Dicke model of 5 qubits

N = 5 qubits with Pauli matrices X, Y, Z couple to an untruncated mode through q = a + a† and y = ΣXᵢ/√N. In units of a's quantum,
H = a†a + 2ΣZᵢ + 0.4qy.
Enclose the ground energy E over all spin sectors, and ⟨q²⟩.

Bounds and percentage ranges are rounded outwards (lower ends down, upper ends up). Gaps and percentage errors come from the printed numbers.

With |A|² = A†A, a†a = |a − a†|²/4 + q²/4 − 1/2, so the commuting coordinates x = (q, y) have the potential xᵀKx/4, with K = [1, 0.8; 0.8, 0]. The qubits' splitting is Δ = 4. If their total spin were an oscillator (Holstein–Primakoff), the squared frequencies would be the eigenvalues of diag(1, 4)(K + diag(0, 4)), so z² − 17z + 13.44 = 0 and z ≈ 0.831, 16.2. The unrounded roots estimate E as (Σ√z − 5)/2 − 10 ≈ −10.033620. A product state with ⟨X⟩ = 0, and each mode in its best Gaussian state, gives E ≤ −10.000000. Ritz's method on 486 permutation-symmetric states about it gives E ≤ −10.033457, a gain of C ≈ 0.0335.

From below, subtract |A|²/4 for one operator A on each mode and each qubit, as if the ground state were a Gaussian in x.
For a: A = (a − a†) + 0.946q + 0.162y. Its commutator leaves (0.946 − 1)/2 = −0.027.
For a qubit: A = −icY + 2.005(X − y/√5) + (0.323q + 1.997y)/√5. Its own X has the weight 2.005 + (1.997 − 2.005)/5 = 2.0034, so c = 4/2.0034 ≈ 1.9966058 makes the commutator supply 2Z. In the sum over the group, Σ(X − y/√N)² = N − y² and its cross terms cancel, so the group costs 5(c² + 2.005²)/4 ≤ 10.008075.
Let W's rows be the linear forms in x that end each A. What is left of K is
K + diag(0, 2.005²) − WᵀW = [0.000755, 0.001717; 0.001717, 0.005772].
That is positive semidefinite, with the nonzero pivots 7.6e-4, 0.0019, so E ≥ −0.027 − 10.008075 = −10.035075.

With more digits, and with parts of W left out:
restriction | lower bound | gap/C | time
no x in the mode's A (adiabatic) | −10.501 | 14 | 10 ms
W diagonal | −10.464 | 13 | 10 ms
no q in the qubits' A | −10.166 | 4.0 | 10 ms
no y in the mode's A | −10.0417 | 0.25 | 10 ms
no restriction | −10.033540 | 0.0025 | 10 ms
The oscillator estimate is too low by 0.23% to 0.49% of C.

Re-optimized squares give H + 0.01q² ≥ −10.022795 and H − 0.01q² ≥ −10.044543. Subtracting E ≤ −10.033457 and dividing shows 1.0662 ≤ ⟨q²⟩ ≤ 1.1086 in the ground state, where a's vacuum has 1.

With one thing changed, and C taken afresh in each row:
change | product state's energy (⟨X⟩ = 0) | oscillator estimate | E | gap/C
mode–qubit couplings × 0.25 | −10.0000000 | −10.0020058 | [−10.0020060, −10.0020053] | 3.5e-4
× 0.5 | −10.0000000 | −10.0080947 | [−10.0080909, −10.0080860] | 6.1e-4
× 0.75 | −10.000000 | −10.018493 | [−10.018470, −10.018445] | 0.0014
× 1.5 | −10.00000 | −10.08132 | [−10.08078, −10.08022] | 0.0070
× 2 | −10.0000 | −10.1655 | [−10.1625, −10.1593] | 0.020
each N × 4 | −40.000000 | −40.033620 | [−40.033600, −40.033579] | 6.3e-4
each N × 20 | −200.0000000 | −200.0336200 | [−200.0336195, −200.0336117] | 2.3e-4